From D towards DQG, one inequality at a time: HBeCH₂ with Be–C at 3.3 Å, (3e, 5o)

The model geometry is planar C2v, with these bond lengths in Å: Be–C 1.66; Be–H1 1.34; C–H2, C–H3 1.09. Angles: C–Be–H1 180°, H2–C–Be 125°. From there Be–C is set to 3.3 Å, the pieces moving rigidly. H is the Coulomb Hamiltonian of 3 electrons in the 5 natural orbitals of a ²B₁ CASSCF/def2-SVP solution, with 5 inner orbitals (4 a₁, 1 b₂) kept full. This finite model is defined by its integrals in double precision, and its lower bounds say nothing about the continuum.

Orbitals (C2v labels; main atomic weights; outer means beyond the valence shells):
1 (a₁): σ(Be–C); C 2p 44%, Be 2s 25%, C 2s 15%
2 (b₁): C 2pπ
3 (a₁): σ*(Be–C); Be 2s 36%, C 2p 27%, Be 2p 19%
4 (b₁): outer C p
5 (b₂): σ*(C–H); C 2p 25%, H2/H3 1s 25%, non-valence 35%

The determinant Φ with occupations |21000⟩ and unpaired spins up lies at −53.9506 hartree. E is H's lowest doublet eigenvalue, in millihartree (mEh) from there, and −E will be called the correlation energy. Starting from the D lower bound, how much does each short violated inequality of type Q or G buy?

Energy bounds are rounded outwards (lower ones down, upper ones up). The gaps and percentages that follow come from the printed numbers.

⟨H⟩ is linear in the one- and two-electron density matrices (the moments), so its minimum under conditions that every state obeys is a lower bound, here certified in interval arithmetic. The minimizing moments are called the optimum. With annihilators a, occupations n = a†a and their total N, ⟨B†B⟩ ≥ 0 for any linear combination B of monomials aa (D), a†a† (Q) or a†a (G). With S_z = S = 1/2, the sum rules are ⟨X(N↑ − 2)⟩ = ⟨X(N↓ − 1)⟩ = ⟨XS₊⟩ = 0 for X = 1 or a†a.

Full CI (12 ²B₁ functions) gives a state Ψ with the leading weights |21000⟩ 0.741, |01200⟩ 0.145, |11100⟩ 0.111, |10110⟩ 0.0021, |01002⟩ 0.00051 and occupations 1.595, 0.998, 0.403, 0.002, 0.001. Ψ proves E ≤ −82.2182 and is numerically exact, so a lower bound's gap to that is its own slack. D gives E ≥ −155.9, a gap of 90% of the correlation energy, and DQG gives E ≥ −82.2508 (0.040%, in 0.05 s). Each step below finds a few monomials that expose a violation in the last optimum, imposes the condition on all their combinations (a small block of its matrix), and minimizes again. Progress is given as a share of the way from D to DQG. Moments are uncertified, and those of the D optimum include the occupations 1.628, 0.194, 1.174, 0.003, 0.001.

Step 1. The optimum violates G on orbitals 1 [σ(Be–C)] and 3 [σ*(Be–C)]. Take B₁ = a†₃↓a₁↓ and B₂ = a†₁↑a₃↑.
rounded mean of | Ψ | D
B₁†B₁ = n₁↓(1−n₃↓) = n₁↓ − n₁↓n₃↓ | 0.760 | 0.638
B₂†B₂ = (1−n₁↑)n₃↑ = n₃↑ − n₁↑n₃↑ | 0.164 | 0.009
B₁†B₂ = a†₁↓a₃↓a†₁↑a₃↑ = a†₁↑a†₁↓a₃↓a₃↑ | −0.328 | −0.674
In the last column the cross term's size exceeds the Cauchy–Schwarz limit √(0.638×0.009) = 0.076. For B = B₁ + B₂, ⟨B†B⟩ = 0.638 + 0.009 − 2×0.674 = −0.701, against 0.268 in Ψ. Then E ≥ −127.2, up by 28.7, and 39% of the way.

Step 2. The optimum violates G on orbitals 1 [σ(Be–C)], 2 [C 2pπ] and 3 [σ*(Be–C)]. Take B₁ = a†₃↑a₂↓ and B₂ = a†₁↑a₂↓.
rounded mean of | Ψ | after step 1
B₁†B₁ = n₂↓(1−n₃↑) = n₂↓ − n₂↓n₃↑ | 0.000 | 0.060
B₂†B₂ = (1−n₁↑)n₂↓ = n₂↓ − n₁↑n₂↓ | 0.000 | −0.056
B₁†B₂ = −n₂↓a†₁↑a₃↑ | 0.000 | 0.202
The last column's −0.056 for B₂ is already impossible, and the cross term makes it worse. For B = B₁ − B₂, ⟨B†B⟩ = 0.060 − 0.056 − 2×0.202 = −0.400, against 0.000 in Ψ. Then E ≥ −114.7, up by 12.5, and 56% of the way.

Step 3. The optimum violates G on orbitals 1 [σ(Be–C)], 2 [C 2pπ] and 3 [σ*(Be–C)]. Take B₁ = a†₂↑a₃↓ and B₂ = a†₂↑a₁↓.
rounded mean of | Ψ | after step 2
B₁†B₁ = (1−n₂↑)n₃↓ = n₃↓ − n₂↑n₃↓ | 0.001 | 0.088
B₂†B₂ = n₁↓(1−n₂↑) = n₁↓ − n₁↓n₂↑ | 0.001 | 0.007
B₁†B₂ = (1 − n₂↑)a†₃↓a₁↓ | 0.000 | 0.259
In the last column the cross term's size exceeds the Cauchy–Schwarz limit √(0.088×0.007) = 0.025. For B = B₁ − B₂, ⟨B†B⟩ = 0.088 + 0.007 − 2×0.259 = −0.423, against 0.002 in Ψ. Then E ≥ −106.7, up by 8.0, and 67% of the way.

Step 4. The optimum violates G on orbitals 1 [σ(Be–C)] and 2 [C 2pπ]. Take B₁ = a†₂↑a₁↓ and B₂ = a†₁↑a₂↓.
rounded mean of | Ψ | after step 3
B₁†B₁ = n₁↓(1−n₂↑) = n₁↓ − n₁↓n₂↑ | 0.001 | 0.116
B₂†B₂ = (1−n₁↑)n₂↓ = n₂↓ − n₁↑n₂↓ | 0.000 | 0.033
B₁†B₂ = a†₁↓a₂↑a†₁↑a₂↓ = −a†₁↑a†₁↓a₂↓a₂↑ | 0.000 | 0.161
In the last column the cross term's size exceeds the Cauchy–Schwarz limit √(0.116×0.033) = 0.062. For B = B₁ − B₂, ⟨B†B⟩ = 0.116 + 0.033 − 2×0.161 = −0.173, against 0.001 in Ψ. Then E ≥ −105.0, up by 1.7, and 69% of the way.

Step 5. The optimum violates G on orbital 3 [σ*(Be–C)]. For B = a†₃↑a₃↓, B†B = (1−n₃↑)n₃↓ = n₃↓ − n₃↑n₃↓ has the mean 0.020 in Ψ, but −0.054 in that optimum. Then E ≥ −100.9, up by 4.1, and 75% of the way.

Step 6. The optimum violates G on orbitals 1 [σ(Be–C)] and 3 [σ*(Be–C)]. Take B₁ = a†₃↑a₃↓ and B₂ = a†₁↑a₁↓.
rounded mean of | Ψ | after step 5
B₁†B₁ = (1−n₃↑)n₃↓ = n₃↓ − n₃↑n₃↓ | 0.020 | 0.000
B₂†B₂ = (1−n₁↑)n₁↓ = n₁↓ − n₁↑n₁↓ | 0.019 | −0.009
B₁†B₂ = a†₃↓a₃↑a†₁↑a₁↓ = a†₁↑a†₃↓a₃↑a₁↓ | 0.018 | 0.048
The last column's −0.009 for B₂ is already impossible, and the cross term makes it worse. For B = B₁ − B₂, ⟨B†B⟩ = 0.000 − 0.009 − 2×0.048 = −0.105, against 0.003 in Ψ. Then E ≥ −94.3, up by 6.6, and 84% of the way.

Step 7. The optimum violates G on orbitals 1 [σ(Be–C)], 2 [C 2pπ], 3 [σ*(Be–C)] and 4 [outer C p]. Take B₁ = a†₃↓a₁↓, B₂ = a†₁↑a₃↑ and B₃ = a†₂↑a₄↑.
rounded mean of | Ψ | after step 6
B₁†B₁ = n₁↓(1−n₃↓) = n₁↓ − n₁↓n₃↓ | 0.760 | 0.791
B₂†B₂ = (1−n₁↑)n₃↑ = n₃↑ − n₁↑n₃↑ | 0.164 | 0.144
B₃†B₃ = (1−n₂↑)n₄↑ = n₄↑ − n₂↑n₄↑ | 0.002 | 0.024
B₁†B₂ = a†₁↓a₃↓a†₁↑a₃↑ = a†₁↑a†₁↓a₃↓a₃↑ | −0.328 | −0.338
B₁†B₃ = a†₁↓a₃↓a†₂↑a₄↑ = a†₁↓a†₂↑a₄↑a₃↓ | 0.032 | 0.120
B₂†B₃ = a†₃↑a₁↑a†₂↑a₄↑ = −a†₂↑a†₃↑a₄↑a₁↑ | −0.013 | 0.018
For B = B₁ + 2B₂ − 2B₃, the last column gives ⟨B†B⟩ = 0.791 + 4×0.144 + 4×0.024 − 4×0.338 − 4×0.120 − 8×0.018 = −0.513, against 0.088 in Ψ. Then E ≥ −89.0, up by 5.3, and 91% of the way.

Step 8. The optimum violates G on orbitals 1 [σ(Be–C)], 2 [C 2pπ], 3 [σ*(Be–C)] and 4 [outer C p]. Take B₁ = a†₃↑a₁↑, B₂ = a†₁↓a₃↓ and B₃ = a†₂↑a₄↑.
rounded mean of | Ψ | after step 7
B₁†B₁ = n₁↑(1−n₃↑) = n₁↑ − n₁↑n₃↑ | 0.761 | 0.768
B₂†B₂ = (1−n₁↓)n₃↓ = n₃↓ − n₁↓n₃↓ | 0.165 | 0.156
B₃†B₃ = (1−n₂↑)n₄↑ = n₄↑ − n₂↑n₄↑ | 0.002 | 0.014
B₁†B₂ = a†₁↑a₃↑a†₁↓a₃↓ = a†₁↑a†₁↓a₃↓a₃↑ | −0.328 | −0.325
B₁†B₃ = a†₁↑a₃↑a†₂↑a₄↑ = a†₁↑a†₂↑a₄↑a₃↑ | 0.021 | 0.104
B₂†B₃ = a†₃↓a₁↓a†₂↑a₄↑ = −a†₂↑a†₃↓a₄↑a₁↓ | −0.011 | 0.014
For B = B₁ + 2B₂ − 2B₃, the last column gives ⟨B†B⟩ = 0.768 + 4×0.156 + 4×0.014 − 4×0.325 − 4×0.104 − 8×0.014 = −0.380, against 0.121 in Ψ. Then E ≥ −86.3, up by 2.7, and 95% of the way.

Step 9. The optimum violates G on orbitals 1 [σ(Be–C)], 2 [C 2pπ], 3 [σ*(Be–C)] and 4 [outer C p]. Take B₁ = a†₃↑a₂↓ and B₂ = a†₁↑a₄↓.
rounded mean of | Ψ | after step 8
B₁†B₁ = n₂↓(1−n₃↑) = n₂↓ − n₂↓n₃↑ | 0.000 | 0.000
B₂†B₂ = (1−n₁↑)n₄↓ = n₄↓ − n₁↑n₄↓ | 0.000 | 0.000
B₁†B₂ = a†₂↓a₃↑a†₁↑a₄↓ = −a†₁↑a†₂↓a₄↓a₃↑ | 0.000 | −0.005
In the last column B₁ has a mean square of about zero, which by Cauchy–Schwarz leaves no room for such a cross term. For B = B₁ + B₂, ⟨B†B⟩ = 0.000 + 0.000 − 2×0.005 = −0.010, against 0.000 in Ψ. Then E ≥ −86.2, up by 0.1, and 95% of the way.

Step 10. The optimum violates G on orbitals 1 [σ(Be–C)], 2 [C 2pπ], 3 [σ*(Be–C)] and 4 [outer C p]. Take B₁ = a†₄↑a₂↓, B₂ = a†₁↑a₁↓ and B₃ = a†₃↑a₃↓.
rounded mean of | Ψ | after step 9
B₁†B₁ = n₂↓(1−n₄↑) = n₂↓ − n₂↓n₄↑ | 0.074 | 0.079
B₂†B₂ = (1−n₁↑)n₁↓ = n₁↓ − n₁↑n₁↓ | 0.019 | 0.021
B₃†B₃ = (1−n₃↑)n₃↓ = n₃↓ − n₃↑n₃↓ | 0.020 | 0.019
B₁†B₂ = a†₂↓a₄↑a†₁↑a₁↓ = a†₁↑a†₂↓a₄↑a₁↓ | −0.007 | −0.014
B₁†B₃ = a†₂↓a₄↑a†₃↑a₃↓ = −a†₂↓a†₃↑a₄↑a₃↓ | 0.010 | 0.019
B₂†B₃ = a†₁↓a₁↑a†₃↑a₃↓ = a†₁↓a†₃↑a₃↓a₁↑ | 0.018 | 0.020
For B = B₁ + 2B₂ − 2B₃, the last column gives ⟨B†B⟩ = 0.079 + 4×0.021 + 4×0.019 − 4×0.014 − 4×0.019 − 8×0.020 = −0.053, against 0.018 in Ψ. Then E ≥ −85.2, up by 1.0, and 96% of the way.

Some later steps, taken in the same way:
step | type | the block's lowest eigenvalue | E ≥ | of the way | gap over −E
15 | G | −0.0010 | −84.2 | 97% | 2.4%
20 | G | −0.00070 | −84.0 | 98% | 2.2%
30 | G | −0.000057 | −83.8 | 98% | 1.9%
40 | G | −0.000051 | −83.7 | 98% | 1.8%

At step 10, withdrawing the block of step 1, 2, 3, 4, 5, 6, 7, 8, 9 or 10 would cost under 0.1, 16.2, 8.0, 2.8, under 0.1, under 0.1, 4.9, 3.7, 0.1 or 1.0 mEh. After step 40, the whole matrix still has an eigenvalue of −0.014 in G.